Pairing of 14 active spin-½ atoms in shells of a circular trap: quasi-spin bounds

Above one frozen level, the model keeps four levels at ε = 0, 1, 2, 3 (in model units), with room for 2, 3, 4, 5 time-reversed pairs. Of the 14 spin-½ atoms, one in level 1 and one in level 3 stay unpaired (seniority 2), and their fixed energy 2 is left out. With p_j pairs in level j, and S₊ = Σ S_j₊ creating a pair in any state,
H = 2 p₂ + 4 p₃ + 6 p₄ − G S₊S₋, G = 0.4.
Bound the lowest energy E in this sector.

Bounds are rounded outwards (lower ones down, upper ones up), and the terms that go into them to the safe side. Gaps come from the printed numbers, unless stated otherwise.

Blocking leaves Ω = 1, 3, 3, 5 places for 6 pairs. The levels are quasi-spins 1/2, 3/2, 3/2, 5/2, with S_j₊S_j₋ = p_j(Ω_j − p_j + 1). The Fermi sea p = (1, 3, 2, 0) gives E ≤ 14 − 0.4·(1·1 + 3·1 + 2·2) = 10.8. The total quasi-spin is ≤ 6, so its Casimir gives S₊S₋ ≤ 6·7 = 42 and E ≥ 14 − 0.4·42 = −2.8. The state φ that attains 42 fills each level to 1/2, and has energy (1/2)·48 − 16.8 ≤ 7.20.

Pair vibrations (RPA). Close the lowest two levels, with four pairs and energy 6. Let b = S_j₋/√Ω_j above and S_j₊/√Ω_j below. Then b†b is at most the number of excitations and [b, b†] ≤ 1, so Bogoliubov's sum of squares for true bosons, if stable, still bounds H from below. Give the bosons the coupling 0.11, and bound the other 0.29 of G by the Casimir. The modes solve
1/z + 3/(z − 2) + 3/(4 − z) + 5/(6 − z) = 1/0.11.
At z = 3.36 the left side is at most 0.298 + 2.206 + 4.688 + 1.894 < 1/0.11, so this chemical potential is stable, and the roots below that are ≤ 0.111 and 2.587. Their shifts from the closed levels give the zero-point energy, and the two extra pairs count at the chemical potential, so E ≥ 6 + 2·3.36 − (0.111 − 0) − (2.587 − 2) − 0.29·42 ≥ −0.16.

Schur complement. The state φ draws 6 of 12 places without replacement, so its energy variance is (6·6/11)·[240/12 − (48/12)²] ≤ 13.091. Orthogonal to φ the quasi-spin is ≤ 5, so S₊S₋ ≤ 5·6 and H ≥ 14 − 0.4·30 = 2. The lower root of (7.2 − E)(2 − E) = 13.091 gives E ≥ 0.14.

Barta. No off-diagonal element of H is positive, so E is at least the least local energy Hψ/ψ of any ψ > 0. With the amplitude Π x_j^p_j on each placement of the 6 pairs, Hψ/ψ = Σ 2ε_j p_j − G[6 + (Σ p_j/x_j)(Σ (Ω_j − p_j) x_j)]. For x = 1, 0.78, 0.56, 0.36, the five lowest of the 30 fillings p and the highest are
(0, 0, 1, 5): 34 − 0.4·(6 + 15.675·4.46) ≥ 3.63
(1, 3, 2, 0): 14 − 0.4·(6 + 8.418·2.36) ≥ 3.65
(1, 0, 0, 5): 30 − 0.4·(6 + 14.889·4.02) ≥ 3.65
(0, 1, 0, 5): 32 − 0.4·(6 + 15.17095·4.24) ≥ 3.87
(1, 3, 1, 1): 16 − 0.4·(6 + 9.41·2.56) ≥ 3.96
(0, 1, 3, 2): 26 − 0.4·(6 + 12.195·3.64) ≥ 5.84
So E ≥ 3.63.

Two-level pieces. Write H as a sum of three pieces, each with one step of the spectrum and a share of G, so that E is at least the sum of their minima. With q pairs above level k, a piece is tridiagonal in q, for two quasi-spins that Perron–Frobenius makes maximal.
k | piece | quasi-spins | q | lowest ≥
1 | 2 q − 0.004 S₊S₋ | 1/2, 11/2 | 5 to 6 | 9.855
2 | 2 q − 0.188 S₊S₋ | 2, 4 | 2 to 6 | −1.142
3 | 2 q − 0.208 S₊S₋ | 7/2, 5/2 | 0 to 5 | −5.007
Piece 1 has diagonal (9.856, 11.856) and off-diagonal −0.004·(6). Shifted by −9.855, its pivots are 0.00100, 1.4 > 0.
Piece 2 has diagonal (0.616, 1.488, 3.112, 5.488, 8.616) and off-diagonal −0.188·(√72, √120, √120, √72). Shifted by 1.142, its pivots are 1.76, 1.18, 0.667, 0.273, 0.44 > 0.
Piece 3 has diagonal (−2.496, −2.16, −0.992, 1.008, 3.84, 7.504) and off-diagonal −0.208·(√60, √120, 12, √120, √60). Shifted by 5.007, its pivots are 2.51, 1.81, 1.15, 0.606, 0.277, 3.2 > 0.
Summing all three, E ≥ 3.70.

The projected BCS state (S₁₊ + 0.71 S₂₊ + 0.46 S₃₊ + 0.3 S₄₊)⁶|blocked⟩/6! has a squared norm of about 0.229, the t⁶ coefficient of (1 + t) (1 + 0.5041 t)³ (1 + 0.2116 t)³ (1 + 0.09 t)⁵. It has ⟨p⟩ ≈ 0.848, 2.19, 1.53, 1.44 and, from unrounded values, Σ 2ε_j⟨p_j⟩ ≤ 19.10628 and ⟨S₊S₋⟩ ≥ 36.24001, so E ≤ 19.10628 − 0.4·36.24001 ≤ 4.6103. Barta's least and greatest local energies Hψ/ψ for a converged ψ > 0 (30 components, 10 ms) give 4.6032 ≤ E ≤ 4.6033, with ⟨p⟩ ≈ 0.850, 2.20, 1.54, 1.41. That upper bound is a gain of 6.1967 on the sea, of which this projected state misses 0.11%.

The column G = 0.4 gives the gap from each lower bound above to 4.6033, as a share of that gain. The other two use their own gains, and retuned, unrounded bounds.
method | G = 0.1 | G = 0.4 | G = 1.6 | time
Casimir | 1135% | 119% | 21% | <1 ms
bosons | 180% | 77% | 15% | 60 ms
Schur | 1170% | 72% | 1.3% | <1 ms
Barta | 158% | 16% | 0.79% | 30 ms
two-level pieces | 194% | 15% | 0.79% | 40 ms